Two strictly correlated electrons in a triple dot

In continuous three-dimensional space, the density ρ is a sum of normalized Gaussians ∝ exp(−a|r − R|²) with centres R on the z axis: weight 1 with a = 1 at z = 0, weight 0.5 with a = 0.5 at z = 2.5 and weight 0.5 with a = 1 at z = 5.5. At distance d the two electrons repel with 1/d. V is the least mean repulsion of any plan, a joint distribution of their positions with density ρ.

Bounds on V are rounded outwards (lower ones down, upper ones up). Percentages come from the printed numbers.

Let s be the distance from the z axis. Each electron has ⟨z⟩ = 2, a variance of 5.75 in z, and ⟨s²⟩ = 1.25. The mean d² is at most 4(5.75 + 1.25), which would need a fixed centre of mass. As 1/d is falling and convex in d², V ≥ 0.1889, which misses by 13% of V (in percentages, the best upper bound below stands for V). Independent electrons would repel by 0.467 (uncertified).

Putting them on opposite sides of the axis keeps ρ and maximizes d² = (z − z′)² + (s + s′)², which leaves a transport problem in the half-plane of (z, s). On a mesh, a plan that pairs cells gives an upper bound. A bilinear Kantorovich potential with u(r) + u(r′) ≤ 1/d everywhere gives V ≥ ∫ρu. Both allow for the curvature of 1/d, at most 2/d³, inside the cells, and for the density beyond the mesh.
cells | V ≥ | V ≤ | gap/V | time
18×6 | 0.1944 | 0.2197 | 12% | 0.2 s
30×10 | 0.2121 | 0.2177 | 2.6% | 0.3 s
48×16 | 0.21545 | 0.21704 | 0.73% | 2 s
72×24 | 0.21623 | 0.21682 | 0.27% | 17 s
108×36 | 0.216480 | 0.216729 | 0.11% | 170 s

Moving the dots, with their shapes fixed (72×24 cells):
centres | V ≥ | V ≤
0, 0.625, 1.375 | 0.3685 | 0.3700
0, 1.25, 2.75 | 0.3068 | 0.3078
0, 3.75, 8.25 | 0.1630 | 0.1635

The rest is uncertified, from the finest mesh. For an electron at a given z, the table has the density per unit length, the mean number to its left, its partner's mean position and distance, u on and off the axis, and half the Hartree potential on the axis, which an independent partner would give. Only the potentials' slopes are comparable.
z | per length | number to the left | partner's z | distance | u, s = 0 | u, s = 1 | ½v_H
−1 | 0.21 | 0.08 | 2.5 | 3.9 | 0.131 | 0.115 | 0.53
0 | 0.57 | 0.50 | 4.3 | 4.9 | 0.171 | 0.164 | 0.71
1 | 0.27 | 0.95 | 4.3 | 4.9 | 0.202 | 0.194 | 0.62
2 | 0.19 | 1.15 | −0.6 | 3.7 | 0.186 | 0.160 | 0.51
3 | 0.18 | 1.35 | −0.4 | 4.2 | 0.119 | 0.105 | 0.46
4 | 0.09 | 1.48 | −0.3 | 4.8 | 0.066 | 0.058 | 0.43
5 | 0.23 | 1.62 | −0.04 | 5.3 | 0.027 | 0.021 | 0.46
6 | 0.22 | 1.88 | 0.6 | 5.6 | −0.005 | −0.010 | 0.41

The plan has a correlation coefficient of −0.61 along the axis and −0.89 across it. Its mean d² is 23.22, against the limit of 28.0, and d has mean 4.753 and spread 0.79. With 1.01 electrons below z = 1.25, both lie on one side of it with probability 0.04; the least possible is 0.01, and independence gives 0.50.